The second S° level of three bosons on a centre of charge 17, from its neighbours in Z

Three identical spinless bosons of unit mass and charge −1 move around a fixed charge Z = 17. In the continuum and in atomic units, H = Σᵢ(pᵢ²/2 − 17/rᵢ) + Σᵢ<ⱼ 1/rᵢⱼ. The sector S° has L = 0 and odd parity, with multiplets at E₁ ≤ E₂ ≤ …. Separate calculations give lower bounds on Y = E₁ + E₂ for two other values of the attracting charge Z, and for each two orthonormal trial states whose sums have kinetic energy at most T, ⟨Σ1/rᵢ⟩ at least A and repulsion at most B:
Z | Y ≥ | T | A | B
10 | −38.81713 | 38.81703 | 8.10069 | 3.37292
18 | −130.73515 | 130.73480 | 14.87868 | 6.34670
For Z = 17 it's also known that −58.36374 ≤ E₁ ≤ −58.36207.
What do these prove about E₂ at Z = 17, with no new integrals?

Bounds are rounded outwards (lower ones down, upper ones up), with square roots rounded up and Y/Z² down. Gaps come from the printed bounds.

E₂ isn't a minimum over states, but by Ky Fan's principle Y is a minimum over orthonormal pairs (in one component of each multiplet), so each row gives an upper bound T − 17A + B. Shrinking all lengths by s makes that s²T − s(17A − B), whose least value is −(17A − B)²/(4T).
From Z = 10: 17A − B = 134.33881, so Y ≤ −95.52178 as it stands, and Y ≤ −116.23065 at s ≈ 1.7304.
From Z = 18: 17A − B = 246.59086, so Y ≤ −115.85606 as it stands, and Y ≤ −116.27939 at s ≈ 0.9431.

Without repulsion the sector begins with 2p3p4p and 2p3d4d at −61.21181, so Y ≥ −(61/144)Z² ≥ −122.42362. Gaps below are measured from −116.27939, relative to the 6.14423 between these two.

1. In lengths 1/Z, H/Z² has a unit attracting charge and a positive repulsion of strength 1/Z. So Y/Z² can only rise as Z falls, and Y ≥ (17/18)² × (−130.73515) ≥ −116.61253, a gap of 5.4%.
2. A minimum of linear functions of Z is concave, and lies above its chords. As 17 = (1/8)·10 + (7/8)·18, Y ≥ (1/8)(−38.81713) + (7/8)(−130.73515) ≥ −119.24540, a gap of 48%. Even −(61/144)Z² alone would lose (61/144) × 7 × 1 = 2.97 to this chord, against the 2.97 lost here.
3. Likewise Y/Z² is concave in 1/Z. As 1/17 = (5/68)/10 + (63/68)/18, Y ≥ 289[(5/68)(−0.38817130) + (63/68)(−0.40350355)] ≥ −116.28672, a gap of 0.12%.
4. By the dilation above, √(−Y) is a maximum of the linear functions (ZA − B)/(2√T), so it's convex in Z. Then √(−Y) ≤ (1/8) × 6.2303395 + (7/8) × 11.4339473, and Y ≥ −116.28380, a gap of 0.072%.
5. Its slope never exceeds the limit √(61/144), so Z = 10 alone gives √(−Y) ≤ 6.2303395 + 7 × 0.6508542, and Y ≥ −116.34468, a gap of 1.1%.

Thus −116.28380 ≤ Y ≤ −116.27939, by step 4. Subtracting the opposite bounds on E₁ gives −57.92173 ≤ E₂ ≤ −57.91565, and E₂ − E₁ ≥ 0.44034. Uncertified, an interpolation of separate variational energies at Z = 4, 6, 10 and 18 gives Y ≈ −116.27976, and step 4 with those energies as inputs gives −116.28350. So of the gap of 0.00441, about 0.00037 is in the borrowed trial states, 0.00374 in the chord and 0.00030 in the given lower bounds.